Weighted clusters for the spin-1/2 Heisenberg model on the bond-decorated diamond lattice

Spins 1/2 sit on the infinite diamond lattice with an extra site on every bond. Its 3D cell has six sites (A1, A2, B1 to B4), and B4(1,0,0) is B4 shifted by (1,0,0) cells. Each cell's eight bonds are equivalent, with J = 1: A1–B1, A1–B2, A1–B3, A1–B4(1,0,0), A2–B1, A2–B2(0,−1,0), A2–B3(0,0,1), A2–B4.
H = Σ J Sᵢ·Sⱼ counts each bond once, with ħ = 1. Bound the ground-state energy per site, e.

Bounds are rounded outwards (lower ones down, upper ones up), and a tiny safety margin can shift even round values. Gaps and percentages come from the printed numbers.

Let c be the mean of ⟨S·S⟩ over the bonds. Then e = (4/3)c. Adding angular momenta shows 4c ≥ −3/2 on a four-arm star (A1, B1, B2, B3, B4(1,0,0)). Multiplying by 1/3 gives e ≥ −0.5000.

Any state bounds e from above. These repeat a unit along the given cell vectors, perhaps with commuting or disjoint gates on top, so that interval arithmetic can evaluate them on the infinite lattice.
optimized unit | repeated by | e ≤
six unentangled spins | (1,0,0) (0,1,0) (0,0,1) | −0.3333
six spins with 8 commuting gates exp(−iθSᶻSᶻ), one a bond, in local axes | (1,0,0) (0,1,0) (0,0,1) | −0.4619
one 16-site and one 8-site cluster | (1,0,0) (1,−1,1) (0,2,2) | −0.4387
one 16-site and one 8-site cluster joined by six 4-site gates | (1,1,1) (1,0,2) (1,−1,−1) | −0.4730

For Anderson's cluster bound, spread one cell's total coupling, 8 for c, over the matching terms in a cluster, to make an operator W. Averaged over its symmetry copies, ⟨W⟩ = 6e in the ground state, so e ≥ λ/6 for its lowest eigenvalue λ. The weights can be tuned, and other terms added with weights that cancel over equivalent places, since neither changes that average. These are six of 19 clusters tried with tuned weights, each the best trade-off of bound and simplicity in its size range, except IV, picked as a weaker contrast:
I, A1 with its four neighbours: A1, B1, B2, B3, B4(1,0,0)
II, A1 with its four neighbours and one further site: A1, B1, A2, B2, B3, B4(1,0,0)
III, B1 with its two neighbours and six further sites: B1, A1, A2, B2, B3, B4, B2(0,−1,0), B3(0,0,1), B4(1,0,0)
IV, A1 with its four neighbours and four further sites: A1, B1, B2, B3, B4(1,0,0), A2, A2(1,0,0), A2(0,1,0), A2(0,0,−1)
V, A1 with its four neighbours and seven further sites: A1, B1, A2, B2, B3, B4(1,0,0), A2(1,0,0), A2(0,1,0), A2(0,0,−1), B4, B2(0,−1,0), B3(0,0,1)
VI, B1 with its two neighbours and twelve further sites: B1, A1, A2, B2, B3, B4, B2(0,−1,0), B3(0,0,1), B4(1,0,0), A1(−1,0,0), A1(0,−1,0), A1(0,0,1), A2(1,0,0), A2(0,1,0), A2(0,0,−1)

The table has certified lower bounds on e, with the number of free weights in brackets. The gap is from a row's best bound to the best trial state's energy, relative to that energy's magnitude, 0.4730.
cluster | sites | bonds | equal weights | tuned weights | added pair terms | added four-site terms | gap | seconds
I | 5 | 4 | −0.5001 | none free | none free | none free | 5.7% | <0.1
II | 6 | 5 | −0.5592 | −0.5001 (2) | −0.5001 (3) | −0.5001 (5) | 5.7% | <0.1
III | 9 | 8 | −0.4948 | −0.4926 (1) | −0.4845 (2) | −0.4841 (4) | 2.3% | 0.1
IV | 9 | 8 | −0.6181 | −0.4992 (1) | none free | none free | 5.5% | 0.1
V | 12 | 11 | −0.5698 | −0.4920 (4) | −0.4808 (12) | −0.4796 (101) | 1.4% | 23
VI | 15 | 14 | −0.6048 | −0.4911 (2) | −0.4794 (7) | not run | 1.4% | 8
On VI, tuned weights close 86% of the gap from −0.6048 and added pair terms 8.9%.

Number the sites of III from 1 to 9. Each row's terms share its weight evenly.
for | terms | equal weight | mean in a ground state of that W | tuned weight
c | 1–2, 1–3 | 2 | −0.328 | 2.5
c | 2–4, 2–5, 2–9, 3–6, 3–7, 3–8 | 6 | −0.386 | 5.5
Equal weights let c be −0.386 on 2–4 but −0.328 on the equivalent 1–2. Tuning gives these two terms the weights 0.92 and 1.3, and both means become −0.369 in a mixture of the tuned W's lowest states. For total Sᶻ = 1/2, 3/2, 5/2, 7/2, 9/2, W's lowest levels are −2.9554, −2.9554, −2.9554, −0.7814, 2.0000. With these rounded weights, interval Cholesky factorization proves W ≥ −2.9554, so e ≥ −0.4926.

That optimum still tells apart operators that the lattice makes equivalent. Added terms equalize the set below.
added terms | mean beforehand | weight
S·S on 1–4, 1–5, 1–6, 1–7, 1–8, 1–9 | 0.228 | −2.5
S·S on 4–5, 4–9, 5–9, 6–7, 6–8, 7–8 | 0.250 | 2.5
The two earlier weights are now 2.7, 5.3. With this rounding, W ≥ −2.9071, so e ≥ −0.4846, a gain of 0.008. The table's −0.4845 comes from a separate certificate, with the weights tuned to seven decimals.

The best lower bound is the table's entry for VI with added pair terms, whose certificate isn't printed. So −0.4794 ≤ e ≤ −0.4730, which is 0.1397 to 0.1461 below the unentangled state's −0.3333. Quantum Monte Carlo on 1296 sites at temperature 1/40 gives an uncertified −0.4752 ± 0.0001, 66% of the way from the lower bound to the upper.